The best shape of cluster for the t–J model on the star lattice at n = 2/3

Spin-½ electrons move on an infinite two-dimensional lattice with sites A, B, C, D, E and F in each cell, and the operators c are projected so that no site is doubly occupied. Each cell's bonds, with the far end's cell offset in brackets, are of two types:
  α (in triangles): A–B, A–C, B–C, D–E, D–F, E–F, with t = −1, J = 1
  β (between triangles): A–D, E–B(1,0), F–C(0,1), with t = −1.5, J = 2.25
Each site has three bonds.

  H = Σ_bonds [−t T_ij + J(S_i·S_j − (1/4) n_i n_j)],

with T_ij = Σ_σ (c†_iσ c_jσ + h.c.), n_i = n_i↑ + n_i↓ and S_i the spin at i. There are n = 2/3 electrons per site, or 4 per cell, and e is the ground-state energy per site.

Which of these clusters of eight sites gives the highest lower bound on e? Sites are named by position, so B10 is site B of cell (1,0).
  (a) A01 C01 D01 E01 D10 F10 B11 C11
  (b) A01 D01 E01 A10 D10 F10 B11 C11
  (c) A01 B01 C01 D01 E01 F10 B11 C11
  (d) A01 C01 D01 E01 F01 F10 B11 C11
  (e) A00 D00 E00 F00 A01 C01 D01 B10
  (f) A00 B00 C00 D00 E00 A10 B10 C10
  (g) A00 B00 C00 D00 E00 F00 B01 C01
  (h) A01 D01 E01 F01 F10 A11 B11 C11
  (i) A00 B00 C00 D00 E00 F00 C01 B10

Bounds are rounded outwards (lower ones down, upper ones up). Gaps come from the printed numbers.

Averaging a ground state over the lattice's symmetries keeps its energy and gives equivalent terms equal means. All sites are equivalent. So if a cluster operator h has the same total coefficient, for each type of term, as one cell of H − μ Σ n_i, then 6e − 4μ = ⟨h⟩, which is at least the lowest level λ of h over all sectors of particle number and Sᶻ. Each bound has its own best μ, and a cluster's means refer to a mixture of the lowest states of h with the right density. A cell has six α bonds and three β bonds, so with the sites numbered as listed, equal weights are:
cluster | bonds | shape | weight of a bond (α, β) | of a site
(a) | α 12 34 56 78, β 13 47 68 | path | 3/2, 1 | 3/4
(b) | α 23 56 78, β 12 37 45 68 | path | 2, 3/4 | 3/4
(c) | α 12 13 23 45 78, β 14 57 68 | triangle, five dangling sites | 6/5, 1 | 3/4
(d) | α 12 34 35 45 78, β 13 47 68 | triangle, five dangling sites | 6/5, 1 | 3/4
(e) | α 23 24 34 56, β 12 38 46 57 | triangle, five dangling sites | 3/2, 3/4 | 3/4
(f) | α 12 13 23 45 67 68 78, β 14 57 | two triangles | 6/7, 3/2 | 3/4
(g) | α 12 13 23 45 46 56 78, β 14 68 | two triangles, two dangling sites | 6/7, 3/2 | 3/4
(h) | α 23 24 34 67 68 78, β 12 37 58 | two triangles, two dangling sites | 1, 1 | 3/4
(i) | α 12 13 23 45 46 56, β 14 58 67 | two triangles, two dangling sites | 1, 1 | 3/4

Upper bounds come from trial states. Uncorrelated sites, filled at random, have energy −17/72. A Fermi sea with one fixed spin direction on each site in a tripled cell (a net spin of 0.11 per site, densities that differ by up to 0.55 on equivalent sites) gives e ≤ −0.9187. Separate strips holding 8/9 of the bonds, in matrix-product states of bond dimension 120, give e ≤ −1.2764. A gap is the distance from a lower bound to −1.2764, relative to the energy −17/72 + 1.2764 ≈ 1.0403 gained over the uncorrelated sites.

Each bound is at its best μ. N lists the particle numbers in one optimal mixture, with uncertified probabilities.
cluster | equal weights | optimized weights | gap | N | seconds
(a) | −1.6336 | −1.5847 | 30% | 5 (0.67), 6 (0.33) | 0.5
(b) | −1.6235 | −1.5856 | 30% | 5 (0.67), 6 (0.33) | 0.6
(c) | −1.4996 | −1.4205 | 14% | 5 (0.67), 6 (0.33) | 1
(d) | −1.5352 | −1.4064 | 12% | 5 (0.67), 6 (0.33) | 2
(e) | −1.4414 | −1.3978 | 12% | 4 (0.08), 5 (0.50), 6 (0.42) | 0.7
(f) | −1.5291 | −1.4087 | 13% | 5 (0.67), 6 (0.33) | 0.5
(g) | −1.5705 | −1.4002 | 12% | 5 (0.67), 6 (0.33) | 2
(h) | −1.4598 | −1.3922 | 11% | 5 (0.67), 6 (0.33) | 0.7
(i) | −1.4347 | −1.3827 | 10% | 4 (0.07), 5 (0.53), 6 (0.40) | 0.8

Cluster (i) is best either way. Reweighting helps (g) most, by 0.1703.

The weights of (b), at μ = −0.52, round to
  h = 3.22(T_23 + T_56)/2 + 2.78 T_78 + 0.9(T_12 + T_45)/2 + 3.6(T_37 + T_68)/2 + 3.2(S_2·S_3 + S_5·S_6)/2 + 2.8 S_7·S_8 + 1.38(S_1·S_2 + S_4·S_5)/2 + 5.37(S_3·S_7 + S_6·S_8)/2 − 0.86(n_2 n_3 + n_5 n_6)/2 − 0.64 n_7 n_8 − 0.42(n_1 n_2 + n_4 n_5)/2 − 1.2675(n_3 n_7 + n_6 n_8)/2 + 0.43(n_1 + n_4)/2 + 0.42(n_2 + n_5)/2 + 1.2(n_3 + n_6)/2 + 1.07(n_7 + n_8)/2.
With 0, 1, 2, … electrons the lowest levels are about 0.00, −3.28, −5.54, −6.86, −7.38, −7.434, −7.431, −6.98, −5.94. The proved minimum gives e ≥ [−7.4344 − 0.52 × 4]/6 ≥ −1.5858. A separate certificate, not shown, has less rounded coefficients, and its own minimum over all particle numbers gives −1.5856.

The weights of (h), at μ = −1.05, round to
  h = 2.91(T_23 + T_78)/2 + 1.1(T_24 + T_68)/2 + 1.99(T_34 + T_67)/2 + 1.75(T_12 + T_58)/2 + 2.75 T_37 + 2.4(S_2·S_3 + S_7·S_8)/2 + 1.37(S_2·S_4 + S_6·S_8)/2 + 2.23(S_3·S_4 + S_6·S_7)/2 + 3.23(S_1·S_2 + S_5·S_8)/2 + 3.52 S_3·S_7 − 0.21(n_2 n_3 + n_7 n_8)/2 − 0.71(n_2 n_4 + n_6 n_8)/2 − 0.58(n_3 n_4 + n_6 n_7)/2 + 0.04(n_1 n_2 + n_5 n_8)/2 − 1.7275 n_3 n_7 + 0.91(n_1 + n_5)/2 + 1.2(n_2 + n_8)/2 + 3.38(n_3 + n_7)/2 + 0.81(n_4 + n_6)/2.
The levels are about 0.00, −2.12, −3.39, −3.81, −4.10, −4.154, −4.152, −3.61, −2.40. The proved minimum gives e ≥ [−4.1537 − 1.05 × 4]/6 ≥ −1.3923. A separate certificate with less rounded coefficients gives −1.3922.

For (i), at μ = −0.88, h is the sum over rows of the coefficient times the average of the operators.
operators | equal share | mean at equal shares (uncertified) | optimized coefficient, rounded
T_ij on α bonds, total 6:
  T_12, T_13 | 1/3 | −0.27 | 1.58
  T_23 | 1/6 | −0.90 | 0.33
  T_45, T_46 | 1/3 | −0.36 | 3.06
  T_56 | 1/6 | −0.45 | 1.03
T_ij on β bonds, total 4.5:
  T_14 | 1/3 | −0.31 | 2.67
  T_58, T_67 | 2/3 | −0.53 | 1.83
S_i·S_j on α bonds, total 6:
  S_1·S_2, S_1·S_3 | 1/3 | −0.09 | 1.19
  S_2·S_3 | 1/6 | 0.03 | 0.31
  S_4·S_5, S_4·S_6 | 1/3 | −0.03 | 3.18
  S_5·S_6 | 1/6 | −0.08 | 1.32
n_i n_j on α bonds, total −1.5:
  n_1 n_2, n_1 n_3 | 1/3 | 0.42 | −0.5
  n_2 n_3 | 1/6 | 0.10 | −0.59
  n_4 n_5, n_4 n_6 | 1/3 | 0.48 | −0.39
  n_5 n_6 | 1/6 | 0.41 | −0.02
S_i·S_j on β bonds, total 6.75:
  S_1·S_4 | 1/3 | −0.44 | 3.56
  S_5·S_8, S_6·S_7 | 2/3 | −0.28 | 3.19
n_i n_j on β bonds, total −1.6875:
  n_1 n_4 | 1/3 | 0.62 | −1.67
  n_5 n_8, n_6 n_7 | 2/3 | 0.39 | −0.0175
n_i, total 5.28:
  n_1 | 1/8 | 0.83 | 1.69
  n_2, n_3 | 1/4 | 0.55 | 1.01
  n_4 | 1/8 | 0.77 | 1.66
  n_5, n_6 | 1/4 | 0.67 | 0.49
  n_7, n_8 | 1/4 | 0.64 | 0.43
The levels are about 0.00, −2.06, −3.48, −4.34, −4.778, −4.777, −4.774, −4.42, −3.47. The proved minimum gives e ≥ [−4.7777 − 0.88 × 4]/6 ≥ −1.3830. A separate certificate with less rounded coefficients gives −1.3827. Equal weights let ⟨T_12⟩ exceed ⟨T_23⟩ by 0.63, and the optimum brings both to about −0.44.

The gap 0.1063 of (i) splits among the terms of H by the difference of their uncertified means:
term | coefficient per site | mean in the bound | in the best trial state | part of the gap
T_ij on α bonds | 1 | −0.4350 | −0.3450 | 0.090
T_ij on β bonds | 0.75 | −0.4735 | −0.4717 | 0.001
S_i·S_j on α bonds | 1 | −0.0397 | −0.0339 | 0.006
n_i n_j on α bonds | −0.25 | 0.3881 | 0.4033 | −0.004
S_i·S_j on β bonds | 1.125 | −0.3005 | −0.2896 | 0.012
n_i n_j on β bonds | −9/32 | 0.4186 | 0.4170 | 0.0005

Two shapes can share H, each adding its own λ. Pairing (i) with (a), (b), (c), (d), (e), (f), (g) or (h) gains nothing at this precision.

Result: −1.3827 ≤ e ≤ −1.2764, a gap of 10%. The lower bound comes from the separate certificate for cluster (i). The best mean-field energy found, −0.9187, is too high by 0.3577 to 0.4640.

With J tripled, the optimized bounds become (a) −3.0135, (b) −3.0135, (c) −2.8839, (d) −2.8838, (e) −2.8784, (f) −2.8858, (g) −2.8625, (h) −2.8625 and (i) −2.8493, so the lead is unchanged.